Band bottom of an orthorhombic array of quantum dots with space group Pnma

A particle in the infinite continuum has H = −∇²/(4π²) + V. The cell is spanned by perpendicular vectors of lengths 1, 1.25 and 1.5. With centres in fractional coordinates, V = −0.8 in balls of radius 0.28 centred at (0.05, 1/4, 0.05), (0.45, 3/4, 0.55), (0.55, 1/4, 0.45) and (0.95, 3/4, 0.95); and V = 0 elsewhere. Bound its least energy E₀.

Bounds are rounded outwards (lower ones down, upper ones up), and each term in a sum's upper bound is rounded up. Percentage widths come from the printed numbers.

The balls fill f = 4×(4π/3)×0.28³/1.875 ≈ 0.196165 of the cell. So ⟨V⟩ ≈ −0.156932, its variance is σ² ≈ 0.10092, and −0.8 ≤ E₀ ≤ −0.1569. Wave vectors are listed in the reciprocal basis, so exp(2πi G·r) is periodic for integers G = (h, j, l), and |G|² = h² + 0.64j² + (4/9)l². The ground state is periodic, and every wave but the constant has kinetic energy t = |G|² ≥ 4/9. Temple's bound fails, since 4/9 − 0.8 doesn't exceed ⟨V⟩. Capping all those t at 4/9 lowers H to 4/9 + V minus 4/9 times the projector on the constant. So E is a lower bound if 4/9 + V − E is positive, with harmonic mean at least 4/9. At E = −0.4962 that mean is 1/(0.196165/(4/9 − 0.3038) + 0.803835/(4/9 + 0.4962)) ≈ 0.44458.

The Fourier coefficients are V(G) = V f F S, where F = 3(sin x − x cos x)/x³ at x = 2π|G| × radius, and S is the mean of exp(−2πi G·r) over the centres. Let w sum |V(G)|² over a set of equivalent G, so that by Parseval the w total σ². Among the first shells, it vanishes for (0, 0, 1), (0, 1, 0), (1, 0, 0) and (1, 1, 0). Off the constant, H ≥ t − 0.8, so by the Schur complement any E below −16/45 with Σ w/(t − 0.8 − E) ≤ ⟨V⟩ − E is a lower bound. Try E = −0.3556, with F and w calculated from unrounded values:

G | count | t | x | F | S | w | w/(t − 0.4444) ≤
(0, 1, 1) | 4 | 244/225 | 1.83 | 0.702 | −0.309 | 0.00464 | 0.00725
(1, 0, 1) | 4 | 13/9 | 2.11 | 0.619 | 0.905 | 0.03085 | 0.03085
(0, 0, 2) | 2 | 16/9 | 2.35 | 0.548 | 0.809 | 0.009665 | 0.00725
(1, 1, 1) | 8 | 469/225 | 2.54 | 0.487 | −0.294 | 0.00404 | 0.00247

The remaining 0.05173, or 51% of σ², has t ≥ 544/225 and adds at most 0.02622. The total, 0.07404, is under ⟨V⟩ − E ≥ 0.19866, so E₀ ≥ −0.3556, which beats −0.4962.

In real space, cut out a ball of radius 0.325 around each dot, with a free (Neumann) wall, which can only lower the energy. These don't overlap, and H ≥ 0 between them. At E = −0.5255 the radial solution sin(qr)/r has q ≈ 3.292, no node, and u′/u ≈ −1.0738 at r = 0.28. The outer solution, with decay rate 4.5548 and no slope at the wall, has the lower value −1.0742 there. Joined, they make a positive u with Hu ≥ Eu, so E₀ ≥ −0.5255, which is no better than −0.3556.

Now keep all waves below t = Λ, and write [g] for a function's matrix in them. Schur's bound subtracts ([V²] − [V]²)/(Λ − 0.8 − E) from [V]. Capping the kinetic energy at Λ replaces [V] by [1/(Λ + V − E)]⁻¹ − Λ + E, since a positive g is at least [1/g]⁻¹. Either way, E is a lower bound if t plus that matrix has no eigenvalue below E.

waves | Λ | Ritz (upper) | Schur | capped | width/(⟨V⟩ − E₀) | time
1 | 4/9 | −0.15 | −0.59 | −0.50 | 696% | 5 ms
15 | 1.64 | −0.184 | −0.266 | −0.246 | 123% | 5 ms
51 | 3.56 | −0.200 | −0.220 | −0.218 | 36% | 9 ms
151 | 7.20 | −0.2059 | −0.2110 | −0.2108 | 9.7% | 39 ms
405 | 13.8 | −0.2068 | −0.2088 | −0.2087 | 3.8% | 0.3 s
961 | 25.3 | −0.20722 | −0.20798 | −0.20797 | 1.5% | 2.9 s

So −0.20797 ≤ E₀ ≤ −0.20722. The table's percentages take ⟨V⟩ − E₀ as 0.050288. From 151 waves on, the width falls about as Λ^−1.5. The Ritz state has kinetic energy 0.059, and 33% of its weight in the balls, which fill 20%.

Second-order perturbation theory has Σw/t ≈ 0.00428 + 0.02136 + 0.00544 + 0.00194, plus at most 0.02140. Its energy, in [−0.2114, −0.1899], isn't placed on either side of E₀ by these bounds.

At other strengths:

V scaled by | ⟨V⟩ | capped, one wave | E₀ from 405 waves
−1 | 0.1569 | 0.0588 | [0.12204, 0.12303]
0.25 | −0.0392 | −0.0578 | [−0.04204, −0.04194]
1 | −0.1569 | −0.4962 | [−0.2087, −0.2068]
4 | −0.6277 | −2.8534 | [−1.628, −1.595]